Moment hierarchy for a compass-type model on a six-coordinated trigonal net, K = (−1, −0.2)

Spins 1/2 with Pauli matrices σ = (X, Y, Z) sit on an infinite six-coordinated trigonal net. Its 3D cell has six sites (A1 to A6), and A4(−1,−1,0) is A4 shifted by (−1,−1,0) cells. Each cell's 18 bonds form two symmetry classes:
class 1, K₁ = −1: x-bonds A1–A4, A1–A4(−1,−1,0), A1–A6, A1–A6(0,−1,1), A4–A6(1,0,0), A4–A6(0,0,1); y-bonds A2–A3, A2–A3(0,−1,1), A2–A5(1,0,0), A2–A5(0,0,1), A3–A5, A3–A5(1,1,0) (making separate nets)
class 2, K₂ = −0.2: z-bonds A1–A2, A1–A5, A2–A4(0,−1,0), A3–A4, A3–A6, A5–A6(0,−1,0) (making hexagons)
H = Σ K σᵞᵢσᵞⱼ counts each bond once. Here γ is the bond's own axis. Bound the ground-state energy per site, e.

Bounds and proved ranges are rounded outwards (lower ends down, upper ends up), and a tiny safety margin can shift even round values. Gaps and percentages come from the printed numbers.

Let k₁, k₂ be the means of ⟨σᵞσᵞ⟩ over each class. Then e = −2k₁ − 0.2 k₂. A symmetry that permutes the bonds' axes permutes X, Y and Z with them, by a rotation that includes time reversal if the permutation is odd. Squares give a first bound. Products are symmetrized, so that anticommuting strings cancel, and a string outside H is bounded by ±1.
Call A1 site 0 and A4, A6, A4(−1,−1,0), A6(0,−1,1), A2, A5 sites 1 to 6, with T₁ = X₀X₁+X₀X₂+X₀X₃+X₀X₄ and T₂ = Z₀Z₅+Z₀Z₆. For V = −4 + T₁ + 0.2 T₂,
  0 ≤ V² = 16 − 8T₁ − 1.6 T₂ + T₁² + 0.4 T₁T₂ + 0.04 T₂².
On average T₁ = 4k₁, T₂ = 2k₂, T₁² ≤ 16, T₁T₂ = 0 and T₂² ≤ 4, so −32k₁ − 3.2 k₂ ≥ −32.16.
Multiplying by 0.0625 gives e ≥ −2.0100.

Any state bounds e from above. These repeat a unit along the given cell vectors, perhaps with commuting or disjoint gates on top, so that interval arithmetic can evaluate them on the infinite lattice.
optimized unit | repeated by | e ≤
six unentangled spins | (1,0,0) (0,1,0) (0,0,1) | −2 + 10⁻⁶
six spins with 18 commuting gates exp(−iθSᶻSᶻ), one a bond, in local axes | (1,0,0) (0,1,0) (0,0,1) | −2.0024
two 12-site clusters | (1,1,0) (1,−1,0) (0,1,−2) | −2 + 10⁻⁶
two 12-site clusters joined by six 4-site gates | (1,2,−1) (1,0,1) (1,0,−1) | −2 + 10⁻⁶

The matrix ⟨P†Q⟩ over any list of operators is positive semidefinite in every state. A ground state averaged over symmetries keeps its energy, so entries can be equated under translations and 12 point operations, and many vanish or coincide by spin symmetries and time reversal. Optimizing over the remaining entries, or moments, is a semidefinite program, whose dual certificate is verified in interval arithmetic. The list is centred on A1, with 1 included, and reach is the sum of an operator's sites' distances from the centre, in bonds. For example, with A1, A4, A2, A6 as sites 0 to 3, the matrix's real part includes
P \ Q | X₀ | X₁ | X₃ | iY₀Z₂
X₀ | 1 | k₁ | k₁ | −k₂
X₁ | k₁ | 1 | ⟨X₁X₃⟩ | 0
X₃ | k₁ | ⟨X₁X₃⟩ | 1 | 0
iY₀Z₂ | −k₂ | 0 | 0 | 1

rung | operators added (how many) | moments | e ≥ | relative gap to −2.0024 | uncertified k₁, k₂ | seconds
1 | X, Y, Z to reach 1 (21); H's own bond strings to reach 1 (6) | 8 | −2.0100 | 0.38% | 0.99, 0.10 | <0.1
2 | X, Y, Z to reach 3 (237); H's own bond strings to reach 3 (36) | 233 | −2.0100 | 0.38% | 0.99, 0.10 | 0.2
3 | other Pauli strings on bonds to reach 3 (288) | 374 | −2.0028 | 0.020% | 1.00, 0.03 | 0.3
4 | products of spins two steps apart to reach 2 (324) | 1022 | −2.0026 | 0.010% | 1.00, 0.03 | 1
5 | three-spin products to reach 2 (405) | 1267 | −2.0026 | 0.010% | 1.00, 0.03 | 2
6 | three-spin products to reach 3 (1215) | 1836 | −2.0026 | 0.010% | 1.00, 0.03 | 4
Three-spin products live on connected triples.

Starting from rung 5's −2.0026, each group of operators is either dropped or extended by one shell, and the extensions' gains were used to choose rung 6:
operators | e ≥ if dropped | next reach (how many) | moments | e ≥ if extended
X, Y, Z | −2.0026 | 4 (516) | 2296 | −2.0026
H's own bond strings | −2.0026 | 5 (132) | 2502 | −2.0026
other Pauli strings on bonds | −2.0026 | 5 (1056) | 2026 | −2.0026
products of spins two steps apart | −2.0026 | not run | – | –
three-spin products | −2.0026 | 3 (1215) | 1836 | −2.0026

Rung 4 raises the −2.0100 worked out above to −2.0026, with a separate certificate that isn't printed. So −2.0026 ≤ e ≤ −2.0024. Minimizing and maximizing a mean under rung 5 and e ≤ −2.0024 bounds it too.
symmetry-averaged mean | rung 6, uncertified | best trial state | proved range
k₁ | 0.999 | 0.999 | ≥ 0.998
k₂ | 0.025 | 0.025 | 0.019 to 0.031

At other values of K₂, rung 5 and a state with commuting gates, its repeating unit and angles chosen afresh for each row, give these bounds, beside the rung's uncertified means:
K₂ | e ≥ | e ≤ | relative gap | k₁ | k₂
−0.8 | −2.0416 | −2.0398 | 0.088% | 0.98 | 0.11
−0.6 | −2.0230 | −2.0224 | 0.030% | 0.99 | 0.08
−0.4 | −2.0102 | −2.0099 | 0.015% | 0.99 | 0.05
0 | −2.0001 | −1.9999 | 0.010% | 1.00 | 0.00
0.2 | −2.0026 | −2.0024 | 0.010% | 1.00 | −0.03
0.6 | −2.0230 | −2.0224 | 0.030% | 0.99 | −0.08